Effective mass along ∇y from the ground state's density, in an oblique lattice with plane group p2

In the infinite continuum, H = −∇² + (∇²√ρ)/√ρ has ground state √ρ, where

ρ = 1 + 0.25 C₁ − 0.35 C₂
C₁ = cos y
C₂ = cos(x − y)

The coordinates are the phases of the reciprocal basis vectors, in which ∇² = ∂x² + 0.5∂x∂y + 2∂y². For small k along ∇y the lowest band is φ|k|². Bound φ = m/m*, which is also a mean-field condensate's superfluid fraction at this density.

Bounds are rounded outwards (lower ones down, upper ones up). Percentages come from the printed numbers.

For periodic u, the state √ρ exp(iκ(y + u)) has energy κ²J, where J = ⟨ρ|∇(y + u)|²⟩ is a mean over the cell. The best u is exact to order κ², so φ = min J/2. Term by term, 0.4 ≤ ρ ≤ 1.6, so φ ≥ 0.4. By Cauchy–Schwarz, any conserved current also gives a lower bound. A uniform one gives φ ≥ 1/⟨1/ρ⟩ ≥ 0.89. At fixed y, ρ averages to 1 + 0.25 cos y, so the best u(y) gives the harmonic mean of that, φ ≤ 0.969.

Any u has a residual r = ∇·ρ∇(y + u), and correcting it would lower J by exactly ⟨r (−∇·ρ∇)⁻¹ r⟩. Replacing ρ there by its extremes puts the minimum between J − R/0.4 and J − R/1.6, where R = ⟨r (−∇²)⁻¹ r⟩. These six waves are needed, with −∇²f = tf:

wave | t | mean square
f₁ = sin y | 2 | 1/2
f₂ = sin(x − y) | 2.5 | 1/2
f₃ = sin x | 1 | 1/2
f₄ = sin(x − 2y) | 8 | 1/2
f₅ = sin 2y | 8 | 1/2
f₆ = sin(2x − 2y) | 10 | 1/2

∇y·∇C₁ = −2 f₁ and ∇y·∇C₂ = 1.75 f₂. So u = 0 has r = −0.5 f₁ − 0.6125 f₂ and R = 0.5²×(1/2)/2 + 0.6125²×(1/2)/2.5 ≈ 0.1375, giving 0.828 ≤ φ ≤ 0.958, which gains nothing from below. Next vary u in f₁ and f₂.

−∇·(C₁∇f₁) = 2 f₅
−∇·(C₂∇f₁) = (1/8) f₃ − (15/8) f₄
−∇·(C₁∇f₂) = (3/8) f₃ + (17/8) f₄
−∇·(C₂∇f₂) = (5/2) f₆

With coefficients c₁ and c₂, J = 2 + 0.5 c₁ + 0.6125 c₂ + c₁² + 1.25 c₂². Near its minimum, u = −0.25 f₁ − 0.25 f₂ has J ≈ 1.86250 and
r = 0.0125 f₂ + 0.0125 f₃ + 0.296875 f₄ + 0.125 f₅ − 0.21875 f₆.
Then R ≈ 0.00899 (its largest parts being 61% from f₄, 27% from f₆ and 11% from f₅), so 0.9200 ≤ φ ≤ 0.9285. The best u has the symmetry of ∇y·∇ρ, and all such waves up to a cutoff give:

symmetrized waves in u | J/2 ≤ | φ ≥ | φ ≤ | width/(1 − φ) | time
3 with t ≤ 2.5 | 0.9312 | 0.9203 | 0.9285 | 11% | 0.9 ms
7 with t ≤ 7 | 0.9312 | 0.9203 | 0.9285 | 11% | 0.6 ms
16 with t ≤ 14 | 0.92653 | 0.92558 | 0.92629 | 0.96% | 0.7 ms
37 with t ≤ 32 | 0.926092 | 0.926048 | 0.926081 | 0.045% | 0.8 ms
83 with t ≤ 72 | 0.92607094 | 0.92607044 | 0.92607082 | 0.00051% | 1 ms

So 1.07983102 ≤ m*/m ≤ 1.07983147. Second order in ρ − 1 gives 1 − 0.1375/2, which is provably too high, by about 7.0% of 1 − φ. Along ∇x, φ lies in [0.9845, 0.9846], so that direction is lighter.

Changing the modulation gives:

ρ | second order | certified φ
1 + 0.125 C₁ − 0.175 C₂ | 0.9828 | [0.9825, 0.9826]
1 − 0.35 C₂ | 0.9625 | [0.9612, 0.9613]
1 + 0.25 C₁ | 0.9688 | [0.9682, 0.9683]